Frustrated O(3) quantum rotors on the kagome lattice

Each site of the infinite kagome lattice (corner-sharing triangles) has a unit vector n with 3 components, whose squared angular momentum L² has levels l(l + 1). A site has 4 neighbours.
H = ½ Σ L_i² + 8 Σ_⟨ij⟩ n_i·n_j.
Bound the ground-state energy per site, e.

Bounds are rounded outwards (lower ones down, upper ones up). Gaps come from the printed bounds.

Write the coupling as −16n·γn, where the matrix γ has −1/4 on bonds. Since (Σ n)² ≥ 0 on each triangle, −1 ≤ γ ≤ 1/2, and dropping L² gives e ≥ −8. Next give each bond the share |γ_ij| of its ends' kinetic energy. Its ground state is rotation invariant, and there it is |γ_ij| times the pendulum L² − 32 cos θ, with cos θ = −n_i·n_j, which is tridiagonal on the zonal harmonics C_l, since cos θ C_l = ((l + 1)C_(l+1) + l C_(l−1))/(2l + 1). Its off-diagonal entries are negative, so putting any positive numbers in place of the C_l bounds it by the least ratio of a row's value to its C_l. Successive ratios C_l/C_(l−1) = 0.766, 0.59, 0.459, 0.362, 0.289, 0.237, 0.236, 1, 1, … give at least −24.52. The shares add up to ½ per site, so e ≥ −12.260.

Completing a square gives L_i² ≥ div F_i − F_i² for any tangent field F_i. For a matrix B = b(γ), let F_i be the part of (Bn)_i tangent to the sphere, and s = n_i·(Bn)_i. Then L_i² ≥ 2(B_ii − s) + s² − (Bn)_i², and s² − 2s ≥ −1. What is left of H is a quadratic form in unit vectors, which its extreme eigenvalue bounds, so
e ≥ tr b − 1/2 − ½ max(b² + 32γ),
with the trace taken per site and the maximum over −1 ≤ γ ≤ 1/2. Closed walks give tr γ² = 4/4² = 1/4, tr γ³ = −4/4³ = −1/16, tr γ⁴ = 28/4⁴, tr γ⁵ = −60/4⁵ and tr γ⁶ = 264/4⁶, while tr γ = 0.
b = 2.78 − 4.18γ has tr b = 2.78 and b² + 32γ = 7.7284 + 8.7592γ + 17.4724γ² ≤ 16.477, so e ≥ −5.959.
b = 3.69 − 5.14γ − 2.31γ² has tr b = 3.1125 and b² + 32γ = 13.6161 − 5.9332γ + 9.3718γ² + 23.7468γ³ + 5.3361γ⁴ ≤ 16.295, so e ≥ −5.535.
b = 3.95 − 4.66γ − 3.54γ² − 1.87γ³ has tr b ≈ 3.18188 and b² + 32γ = 15.6025 − 4.814γ − 6.2504γ² + 18.2198γ³ + 29.96γ⁴ + 13.2396γ⁵ + 3.4969γ⁶ ≤ 16.252, so e ≥ −5.445.
The spherical model's b = √(16.165 − 32γ) has tr b ≥ 3.2342 by Gauss quadrature, so e ≥ −5.349.

From above, independent rotors with |ψ|² = exp(κ cos θ), about axes that sum to zero on each triangle, have ⟨cos θ⟩ = m(κ) = coth κ − 1/κ and energy ¼κm − 8m². At κ = 7.5, m = 0.86667 and e ≤ −4.383. If |ψ|² is the distribution of the directions of correlated Gaussian vectors, the bound is only −4.024.

The table collects the lower bounds, by the degree of b. Gaps to −4.383 are relative to the best trial state's zero-point energy, −4.383 + 8 = 3.617.
method | e ≥ | gap | seconds
single bonds | −12.260 | 218% | –
degree 1 | −5.959 | 44% | 0.005
degree 2 | −5.535 | 32% | 0.008
degree 3 | −5.445 | 29% | 0.02
degree 5 | −5.371 | 27% | 0.03
degree 8 | −5.355 | 27% | 0.1
square root | −5.349 | 27% | 0.08
So −5.349 ≤ e ≤ −4.383. Second-order perturbation theory gives −(2 × 64)/6 ≈ −21.333, below the proved floor.

With N components, the coupling scaled as N(N − 1), and the better lower bound's gap relative to the size of the upper bound:
N | factor | e ≥ (bonds) | e ≥ (square root) | e ≤ | state | gap
2 | 1/3 | −4.22 | −1.89 | −1.57 | product | 20%
5 | 10/3 | −40.00 | −17.13 | −14.49 | Gaussian | 18%
9 | 12 | −142.10 | −60.15 | −54.88 | Gaussian | 9.6%
16 | 40 | −470.40 | −197.87 | −188.02 | Gaussian | 5.2%
32 | 496/3 | −1935.20 | −811.09 | −790.67 | Gaussian | 2.6%